The second Pᵉ level of four bosons on a centre of charge 4, by projecting the repulsion

Four identical spinless bosons of unit mass and charge −1 move around a fixed charge Z = 4. In the continuum and in atomic units, H = Σᵢ(pᵢ²/2 − 4/rᵢ) + Σᵢ<ⱼ 1/rᵢⱼ. The sector Pᵉ has L = 1 and even parity, with multiplets at E₁ ≤ E₂ ≤ …. Enclose E₂.

Bounds and ranges are rounded outwards (lower ends down, upper ends up), with the blocks' levels rounded down. The shares kept and each step's gap come from the printed numbers.

Without repulsion the orbitals lie at −8/n², and Pᵉ begins with 1s²2p3p at −18.889; 1s²2p4p at −18.5; 1s²2p5p at −18.32. So E₂ ≥ −18.5. As Z → ∞ the second level becomes 1s²2p4p. The hydrogenic Slater integrals of 1s²2p4p, in units of Z, are F⁰ = 5/8 for 1s²; F⁰ = 59/243, G¹ = 112/2187 for 1s2p; F⁰ = 120149/1953125, G¹ = 270144/48828125 for 1s4p; F⁰ = 1457/26244, F² = 65/6561, G⁰ = 560/177147, G² = 2128/531441 for 2p4p.

For a projector P on pair functions, Cauchy–Schwarz gives 1/r₁₂ ≥ P(P r₁₂ P)⁻¹P (Bazley). With a single function this replaces ⟨1/r₁₂⟩ by 1/⟨r₁₂⟩. At Z = 4 the six pairs of 1s²2p4p Pᵉ are:
pair | number | ⟨1/r₁₂⟩ | ⟨r₁₂⟩ | share kept
1s² S | 1 | F⁰ = 2.500 | 0.5469 | 73%
1s2p P° | 2 | F⁰ + G¹/3 = 1.039 | 1.277 | 75%
1s4p P° | 2 | F⁰ + G¹/3 = 0.2534 | 5.763 | 68%
2p4p Pᵉ | 1 | F⁰ − F²/5 − G⁰ + G²/5 = 0.2047 | 5.926 | 82%
Summed over pairs, that keeps 3.91 of a repulsion of 5.29.

Let P cover all pairs from 1s, 2p–4p, so that a boson outside this set feels no repulsion. Lower all omitted orbitals of each l to the first of them, written for instance ≥3d (Fox). This comparison Hamiltonian splits into blocks. The inner block, with all four in the set, has 21 states, starting at −14.752 and −14.276. The others have infinitely degenerate levels. Here are the lowest few, one for each symmetry of the core, which is named by its largest component:
1s² S + ≥3d, ≥3d: −14.161 − 8/9 − 8/9 ≥ −15.939
1s²2p P° + ≥5p: −14.689 − 8/25 ≥ −15.009
The first undercuts −14.276, so E₂ ≥ −15.939.

Next we add hydrogenic shells or compact orbitals r^(l+j) exp(−8r), j = 0, 1, …, whose one-boson levels are also replaced by lower bounds. Compact (1,1) means one s and one p in all. At each step E₂ lies above the lesser of the two block columns, and below full CI in the same orbitals, all verified in interval arithmetic. Gaps are relative to 4.317, the best CI energy's rise above −18.5, and times leave out the integrals and the other moves.
step | added | states | inner block's second level | lowest other block | CI | gap | seconds | other moves tried, and their gaps
1 | 1s, 2p–4p | 21 | −14.276 | S + ≥3d, ≥3d at −15.939 | −12.878 | 71% | 0.1 | –
2 | 5p–6p, 3d–4d, 4f | 606 | −14.716 | P° + ≥7p at −14.847 | −14.010 | 19% | 0.4 | –
3 | compact (1,1) | 1089 | −14.409 | P° + ≥7p at −14.540 | −14.074 | 11% | 0.4 | 7p–8p, 5d, 5f, 5g: 18%
4 | compact (2,2,1) | 2655 | −14.283 | P° + ≥7p at −14.415 | −14.138 | 6.4% | 0.7 | 7p–8p, 5d, 5f, 5g: 8.9%
5 | 7p–8p, 5d, 5f, 5g | 10242 | −14.290 | P° + ≥9p at −14.349 | −14.153 | 4.5% | 2.2 | compact (3,3,2,1): 4.8%
6 | compact (3,3,2,1) | 21818 | −14.246 | P° + ≥9p at −14.305 | −14.175 | 3.0% | 4.8 | 9p–10p: 3.8%
7 | 9p–10p | 30898 | −14.246 | P° + ≥11p at −14.273 | −14.175 | 2.3% | 5.9 | compact (5,4,3,2): 2.4%
8 | compact (5,4,3,2) | 58082 | −14.228 | P° + ≥11p at −14.254 | −14.183 | 1.6% | 11 | 11p–12p: 1.8%
Step 2 moves the limiting block's ≥3d to ≥5d for two bosons, worth 8(1/9 − 1/25 + 1/9 − 1/25) = 1.14, and the bound, now set by P° + ≥7p, gains 1.092. Step 5 moves the limiting block's ≥7p to ≥9p, worth 8(1/49 − 1/81) = 0.0645, and the bound, now set by P° + ≥9p, gains 0.066. The block P° + ≥11p still limits the last step. Further shells weren't added, within the limits set on the ladder. Thus −14.254 ≤ E₂ ≤ −14.183, from step 8.

These diagnostics are uncertified, and use unrounded values. The last CI state's repulsion of 3.37 comes mainly from the pair symmetries below. The fourth column is the share that the projection misses in each step's own CI state. The last is how far the second inner level, whichever state that then is, falls if this symmetry's repulsion is dropped.
symmetry | pairs | repulsion | missed at steps 1–8 | fall
S | 1.00 | 2.20 | 26%, 26%, 6.3%, 2.8%, 2.8%, 1.9%, 1.9%, 1.5% | 2.31
P° | 3.99 | 1.11 | 25%, 2.6%, 1.9%, 1.3%, 1.2%, 0.77%, 0.76%, 0.51% | 1.78
Pᵉ | 1.00 | 0.0660 | 7.4%, 1.3%, 1.3%, 1.3%, 0.43%, 0.41%, 0.41%, 0.40% | 0.0850
In all 0.039 is missed, 85% of it in S pairs, against a last gap of 0.071 that includes a drop of 0.026 to the block P° + ≥11p. Traces aside, the CI state (in brackets, the inner block's) has 1.997 (1.998) s and 2.001 (2.001) p bosons, and in unscreened orbitals it includes 24% (26%) 1s²2p6p, 22% (21%) 1s²3p6p, 16% (17%) 1s²2p7p and 15% (14%) 1s²3p7p.

A core with L = 0 and even parity can't couple with a free boson to Pᵉ. The Pᵉ continuum starts at the lowest P° level of three bosons, which a separate calculation puts in [−14.147, −14.146]. So E₂ is bound by 0.036 to 0.108. Step 8's other eigenvalues put E₁ in [−14.268, −14.223]. With the inner block's next level in place of its second, the best step gives only E₃ ≥ −14.254, which proves no gap above E₂.

Beyond first order, Δ = E₂ + (37/32)Z² − 1.32263Z lies in [−1.045, −0.973]. Projection and CI at other charges give:
Z = 6 (1s, 2p–7p, 3d + 25 compact): E₂ in [−34.733, −34.675], Δ in [−1.044, −0.985]
Z = 10 (1s, 2p–5p, 3d + 25 compact): E₂ in [−103.527, −103.377], Δ in [−1.129, −0.978]